He⁺ in a hard sphere with a rhombic field and a magnetic field

In atomic units and without spin, H = ½(p + A)² − 2/r + 0.2(x² − y²), with A = (−y, x, 0), in the continuum ball r < 3, with ψ = 0 at its wall. Enclose E, the lowest level with L_z ≡ 0 mod 2 and even parity in z. Levels are counted within that sector.

Bounds are rounded outwards (lower ones and floors down, upper ones up). Gaps come from the printed numbers.

Split off U = 0.2(x² − y²) + 0.5(x² + y²), which is at least −1.8 in the ball. The rest, including L_z, separates, and local energies bound its first levels:
level | orbital (m) | at least | with U = −1.8
1 | 1s | −1.998 | −3.798
2 | 3d (−2) | −1.279 | −3.079
3 | 5g (−4) | −1.250 | −3.050
4 | 7i (−6) | −0.763 | −2.563
5 | 2s | 0.050 | −1.750
6 | 9l (−8) | 0.225 | −1.575
7 | 3d (0) | 0.721 | −1.079

Try f = (3 − r)Y(0, 0), where Y(ℓ, m) are normalized spherical harmonics with Condon–Shortley signs.
  (x² − y²)Y(0, 0) = r²[(√30/15)Y(2, 2) + (√30/15)Y(2, −2)], and ⟨r²⟩ = 18/7.
  (x² + y²)Y(0, 0) = r²[(2/3)Y(0, 0) − (2√5/15)Y(2, 0)], and ⟨r²⟩ = 18/7.
With ⟨½p²⟩ = 5/9 and ⟨1/r⟩ = 5/6, E ≤ 5/9 − 5/3 + 6/7 ≤ −0.253, and the variance is 2.917. Temple's bound E ≥ ⟨H⟩ − variance/(ρ − ⟨H⟩) needs a floor ρ under level 2 but above ⟨H⟩, and −3.079 is too low.

To raise it, replace U by sU − 1.8(1 − s), so that every level rises with s. A floor ρ for one level then stays valid at larger s. There, each negative root of (H − ρ)v = μ(H − ρ)²v in a basis gives a floor ρ + 1/μ for one of the levels below (Lehmann). With 280 polynomials, and each s chosen beforehand from their Ritz values:
s | floor used | new floors, from level 1 | seconds, given the matrices
0.1 | −1.079 for level 7 | −3.594, −2.760, −2.655, −2.142, −1.468, −1.132 | 0.02
0.2 | −1.132 for level 6 | −3.391, −2.449, −2.267, −1.722, −1.196 | 0.02
0.3 | −1.196 for level 5 | −3.190, −2.143, −1.888, −1.304 | 0.02
0.45 | −1.304 for level 4 | −2.888, −1.691, −1.334 | 0.02
0.55 | −1.334 for level 3 | −2.688, −1.394 | 0.02
With ρ = −1.394 as the floor for level 2, the single function f still gives nothing.

Lehmann's lower bound is Temple's for the best mixture. Here it and Ritz's upper bound use polynomials in r, x, y and z that vanish at the wall, and Δ ≈ 1.70 is the distance to level 2.
degree | functions | Lehmann from −1.394 | Ritz | gap/Δ | seconds, given the matrices
1 | 1 | no bound | −0.253 | – | 0.003
2 | 2 | no bound | −1.205 | – | 0.003
3 | 6 | −9.0 | −1.6 | 4.4 | 0.003
4 | 10 | −3.3 | −1.7 | 0.94 | 0.003
5 | 19 | −1.94 | −1.78 | 0.094 | 0.003
7 | 44 | −1.79179 | −1.79087 | 5.4e-4 | 0.005
9 | 85 | −1.7908828 | −1.7908784 | 2.6e-6 | 0.007
11 | 146 | −1.790878511 | −1.790878496 | 8.8e-9 | 0.02
The first floor, −3.079, is below E itself.

The best function has ⟨x² − y²⟩ ≈ −0.0251 (f has 0) and ⟨x² + y²⟩ ≈ 0.376 (f has 1.71), and its largest weights are 0.9975 on Y(0, 0), 0.0013 on Y(2, 0), 0.0010 on Y(2, −2), 1.0e-4 on Y(2, 2) and 9.7e-6 on Y(4, −4) (uncertified).

Scaling the applied fields:
factor | steps in s | level 2's floor before | after | lower | upper
0.1 | 0 | −0.130 | −0.130 | −1.99476 | −1.99475
0.3 | 2 | −0.490 | 0.105 | −1.97620 | −1.97619
0.7 | 5 | −1.939 | −0.246 | −1.88982 | −1.88981
1 | 5 | −3.079 | −1.394 | −1.79088 | −1.79087
Factor 1.3 was skipped, as its magnetic field would need orbitals of higher ℓ.